Blume–Emery–Griffiths model on the hcp lattice, with J₁, J₁′, K₁ and D

The infinite hcp lattice consists of the integer points (x, y, z) with x − y ≡ 0 mod 3 for even z and x − y ≡ 1 mod 3 for odd z, with metric R² = x² + xy + y² + 2z². Each site has a spin S = 0 or ±1, and H = Σ J SᵢSⱼ + Σ K Sᵢ²Sⱼ² + Σ D Sᵢ², counting each pair once, with couplings labelled by symmetry class.

class | R² | example | pairs per site
1 | 3 | (0,0,0) to (1,1,0), Δz = 0 | 3
1′ | 3 | (0,0,0) to (1,0,1), Δz = ±1 | 3

Bound the ground-state energy per site, E₀, for (J₁, J₁′, K₁, D) = (3, −1, −1, −1), (3, 1, 2, 5), (4, 2, 2, 1), (2, −2, 1, 2), (6, 1, 1, 2), (12, 2, 13, 1) and (3, 3, −3, 1).

With spatial averages Q = ⟨S²⟩, C = ⟨SᵢSⱼ⟩ and X = ⟨Sᵢ²Sⱼ²⟩, the energy per site is E = 3J₁C₁ + 3J₁′C₁′ + 3K₁X₁ + DQ. An inequality that holds in every state of a small cluster can be averaged over all the cluster's symmetry images. That makes it a linear constraint on these moments in any configuration, periodic or not. Below, a, b, c, … are the values on a cluster's sites, in order, and brackets give the classes of their pairs. Each step adds a constraint that the last optimum violates, and minimizes E again. The steps were picked from a wider search, with the final certificate known.

For (3, −1, −1, −1), E = −Q + 9C₁ − 3C₁′ − 3X₁. Term by term, E ≥ −16 at the moments (Q, C₁, C₁′, X₁) = (1, −1, 1, 1).
On the equilateral triangle a (0,0,0), b (1,1,0), c (1,0,1) [ab in class 1; ac, bc in 1′], the integer N = a+b−2c has ⟨N⟩ = 0 and ⟨N²⟩ = 6Q + 2C₁ − 8C₁′, so N(N−1) ≥ 0 gives L₁ = 3Q + C₁ − 4C₁′ ≥ 0. It was −2 at the last optimum; now linear programming gives E ≥ −29/2 at (1, −1, 1/2, 1).
On the equilateral triangle a (0,0,0), b (1,1,0), c (−1,2,0) [all pairs in class 1], 2a² + 2b² + 2c² + 3ab + 3ac + 3bc − a²b² − a²c² − b²c² ≥ 0 in all 3³ states, so L₂ = 2Q + 3C₁ − X₁ ≥ 0. It was −2; now E ≥ −9 at (1, −1/3, 2/3, 1).
On the sites of L₁, a² + b² + ab − ac − bc − a²b² ≥ 0 in all 3³ states, so L₃ = 2Q + C₁ − 2C₁′ − X₁ ≥ 0. It was −2/3; now E ≥ −44/5 at (1, −3/5, 3/5, 1/5).
On (0,0,0), (1,1,0) [in class 1], −a² − b² + a²b² ≥ −1 in all 3² states, so L₄ = 1 − 2Q + X₁ ≥ 0. It was −4/5; now E ≥ −8 at (1, −1/3, 1/3, 1).
The certificate is E + 8 = (5/2)L₂ + (3/2)L₃ + L₄ + 7(1 − Q), in which no term is negative. From above, a search of periodic cells suggests S = −1 where x + y + z ≡ 0 mod 2; otherwise S = +1 (4-site cell). Per cell SᵢSⱼ sums to −4 over 12 and 4 over 12 pairs, which matches the optimum, so E₀ = −8.
Relative to the ordering energy (a uniformly random configuration’s energy minus this one’s), −2 + 8 = 6, the gap went 133%, 108%, 17%, 13%, 0, and dropping one constraint reopens it to 83% (L₂), 17% (L₃) or 13% (L₄). For general couplings the multipliers are (2J₁ + J₁′)/2 on L₂, −3J₁′/2 on L₃, J₁ − J₁′ + 3K₁ on L₄ and −6K₁ − D on (1 − Q). Varying K₁ alone, the proof holds for −4/3 ≤ K₁ ≤ 1/6.

For (3, 1, 2, 5), E = 5Q + 9C₁ + 3C₁′ + 6X₁. With L₁ to L₄, E ≥ −7/2 at (1/2, −1/3, −1, 0).
On the sites of L₄, ab + a²b² ≥ 0 in all 3² states, so L₅ = C₁ + X₁ ≥ 0. It was −1/3; now E ≥ −3 at (0, 0, −1, 0).
On (0,0,0), (1,0,1) [in class 1′], a² + b² + 2ab ≥ 0 in all 3² states, so L₆ = Q + C₁′ ≥ 0. It was −1; now E ≥ 0 at (0, 0, 0, 0).
The certificate is E = L₂ + 6L₅ + 3L₆ + X₁. Take S = 0 everywhere. Per cell SᵢSⱼ sums to 0 over 6 and 0 over 6 pairs, which matches the optimum, so E₀ = 0.
Relative to the ordering energy, 6, the gap went 58%, 50%, 0, and dropping one constraint reopens it to 33% (L₂), 33% (L₅) or 50% (L₆). As C₁ = L₅ − X₁, any configuration within ε of E₀ has −ε ≤ C₁ ≤ (1/6)ε.

For (4, 2, 2, 1), E = Q + 12C₁ + 6C₁′ + 6X₁. With L₁ to L₆, E ≥ −16/3 at (2/3, −1/3, −2/3, 1/3).
On the regular tetrahedron a (2,−1,0), b (0,0,0), c (1,1,0), d (1,0,1) [ab, ac, bc in 1; ad, bd, cd in 1′], a² + b² + c² + 2ab + 2ac + ad + 2bc + bd + cd ≥ 0 in all 3⁴ states, so L₇ = Q + 2C₁ + C₁′ ≥ 0. It was −2/3; now E ≥ −5/2 at (1/2, 0, −1/2, 0).
On the sites of L₂, −a² − b² − c² + a²b² + a²c² + b²c² ≥ −1 in all 3³ states, so L₈ = 1 − 3Q + 3X₁ ≥ 0. It was −1/2; now E ≥ −5/3 at (1/3, 0, −1/3, 0).
On the regular tetrahedron a (2,−1,0), b (0,0,0), c (1,1,0), d (1,0,1), add these lines, whose means follow the arrows:
  2d² → 2Q
  ab + ac + bc → 3C₁
  2(ad + bd + cd) → 6C₁′
  a²b² + a²c² + b²c² → 3X₁
Over 3⁴ states the least sum is 0, so L₉ = 2Q + 3C₁ + 6C₁′ + 3X₁ ≥ 0. It was −4/3; now E ≥ −3/2 at (1/2, −1/6, −1/6, 1/6).
The certificate is E + 3/2 = (9/8)L₅ + (21/4)L₇ + (3/2)L₈ + (1/8)L₉. Take S = −1 at (0,0,0), (0,2,1); S = +1 at (1,1,0), (1,3,1); otherwise S = 0, with periods (0,0,2), (2,2,0), (−2,4,0) (8-site cell). Per cell SᵢSⱼ sums to −4 over 24 and −4 over 24 pairs, which matches the optimum, so E₀ = −3/2.
Relative to the ordering energy, 10/3 + 3/2 = 29/6, the gap went 79%, 21%, 3.4%, 0, and dropping one constraint reopens it to 3.4% (L₅), 24% (L₇), 6.2% (L₈) or 3.4% (L₉). The simpler choice of S = −1 where y ≡ 0 mod 3; S = +1 for 1; otherwise S = 0 (6-site cell) has moments (2/3, −1/3, 0, 1/3), so the certificate's nonzero term is L₉ = 4/3, and it lies (1/8)·(4/3) = 1/6 above the lower bound.

For (2, −2, 1, 2), E = 2Q + 6C₁ − 6C₁′ + 3X₁. With L₁ to L₉, E ≥ −5/3 at (2/3, −1/3, 1/3, 1/3).
On the sites of L₇, a² + b² + c² + 2ab + 2ac − ad + 2bc − bd − cd ≥ 0 in all 3⁴ states, so L₁₀ = Q + 2C₁ − C₁′ ≥ 0. It was −1/3; now E ≥ −13/12 at (7/12, −1/12, 5/12, 1/4).
On the sites of L₉, add:
  2d² → 2Q
  ab + ac + bc → 3C₁
  −2(ad + bd + cd) → −6C₁′
  a²b² + a²c² + b²c² → 3X₁
Over 3⁴ states the least sum is 0, so L₁₁ = 2Q + 3C₁ − 6C₁′ + 3X₁ ≥ 0. It was −5/6; now E ≥ −5/9 at (2/3, −5/27, 8/27, 1/3).
On the sites of L₉, add:
  −(a² + b² + c²) → −3Q
  ab + ac + bc → 3C₁
  −(ad + bd + cd) → −3C₁′
  a²b² + a²c² + b²c² → 3X₁
Over 3⁴ states the least sum is −2, so L₁₂ = 2 − 3Q + 3C₁ − 3C₁′ + 3X₁ ≥ 0. It was −4/9; now E ≥ −1/2 at (1/2, −1/6, 1/6, 1/6).
The certificate is E + 1/2 = (1/4)L₈ + (15/8)L₁₀ + (5/8)L₁₁ + (1/8)L₁₂. Take S = −1 at (0,0,0), (1,3,1); S = +1 at (1,1,0), (0,2,1); otherwise S = 0, with periods (0,0,2), (2,2,0), (−2,4,0) (8-site cell). Per cell SᵢSⱼ sums to −4 over 24 and 4 over 24 pairs, which matches the optimum, so E₀ = −1/2.
Relative to the ordering energy, 8/3 + 1/2 = 19/6, the gap went 37%, 18%, 1.8%, 0, and dropping one constraint reopens it to 7.9% (L₁₀), 18% (L₁₁) or 1.8% (L₁₂). Dropping just L₈ costs nothing. For general couplings the multipliers are (J₁ + 5J₁′ + 7K₁ + D)/4 on L₈, (15J₁ + 15J₁′ + 9K₁ + 3D)/8 on L₁₀, (3K₁ + D − 3J₁ − 3J₁′)/8 on L₁₁ and (J₁ − 7J₁′ − 9K₁ − 3D)/8 on L₁₂. Varying J₁′ alone, the proof holds for −11/5 ≤ J₁′ ≤ −13/7.

For (6, 1, 1, 2), E = 2Q + 18C₁ + 3C₁′ + 3X₁. With L₁ to L₁₂, E ≥ −11/3 at (2/3, −1/3, 0, 1/3).
The certificate is E + 11/3 = (3/2)L₂ + 2L₄ + (11/2)L₇ + (5/6)L₁₂. Take S = −1 where y ≡ 0 mod 3; S = +1 for 1; otherwise S = 0 (6-site cell). Per cell SᵢSⱼ sums to −6 over 18 and 0 over 18 pairs, which matches the optimum, so E₀ = −11/3.
Relative to the ordering energy, 8/3 + 11/3 = 19/3, dropping one constraint reopens the gap to 5.3% (L₂), 11% (L₄) or 11% (L₇). Dropping just L₁₂ costs nothing. As X₁ = 1/3 − L₂ − L₄ + L₇ + (1/3)L₁₂, any configuration within ε of E₀ has 1/3 − (2/3)ε ≤ X₁ ≤ 1/3 + (2/5)ε.

For (12, 2, 13, 1), E = Q + 36C₁ + 6C₁′ + 39X₁. With L₁ to L₁₂, E ≥ −1/3 at (1/3, 0, −1/9, 0).
The certificate is E + 1/3 = 33L₅ + (1/3)L₈ + L₉ + 2X₁. Take S = −1 where 2x + 3z ≡ 1 mod 6; S = +1 for 4; otherwise S = 0 (6-site cell). Per cell SᵢSⱼ sums to 0 over 18 and −2 over 18 pairs, which matches the optimum, so E₀ = −1/3.
Relative to the ordering energy, 18 + 1/3 = 55/3, dropping one constraint reopens the gap to 29% (L₅), 0.91% (L₈) or 7.3% (L₉). For general couplings the multipliers are (6J₁ − 3J₁′)/2 on L₅, (J₁′ − D)/3 on L₈, J₁′/2 on L₉ and 3K₁ + D − 3J₁ − J₁′ on X₁. Varying D alone, the proof holds for −1 ≤ D ≤ 2. Below −1 the structure is beaten by S = −1 at (0,0,0), (0,2,1); S = +1 at (1,1,0), (1,3,1); otherwise S = 0, with periods (0,0,2), (2,2,0), (−2,4,0) (8-site cell), with moments (1/2, −1/6, −1/6, 1/6). Above 2 it is beaten by S = 0 everywhere, with moments (0, 0, 0, 0).

For (3, 3, −3, 1), E = Q + 9C₁ + 9C₁′ − 9X₁. With L₁ to L₁₂, E ≥ −16 at (1, −1/9, −7/9, 1).
On the sites of L₁, a² + b² + ab + ac + bc − a²b² ≥ 0 in all 3³ states, so L₁₃ = 2Q + C₁ + 2C₁′ − X₁ ≥ 0. It was −2/3; now E ≥ −14 at (1, −1/3, −1/3, 1).
The certificate is E + 14 = 3L₇ + 3L₁₃ + 8(1 − Q) + 6(1 − X₁). Take S = −1 where x + y ≡ 0 mod 2; otherwise S = +1 (4-site cell). Per cell SᵢSⱼ sums to −4 over 12 and −4 over 12 pairs, which matches the optimum, so E₀ = −14.
Relative to the ordering energy, −10/3 + 14 = 32/3, the gap went 19%, 0, and dropping one constraint reopens it to 19% (L₁₃). Dropping just L₇ costs nothing. The simpler choice of S = −1 where z ≡ 0 mod 2; otherwise S = +1 (2-site cell) has moments (1, 1, −1, 1), so the certificate's nonzero term is L₇ = 2, and it lies 3·2 = 6 above the lower bound.

The searches whose results were kept took 0.07 s, with candidate clusters and inequalities already listed.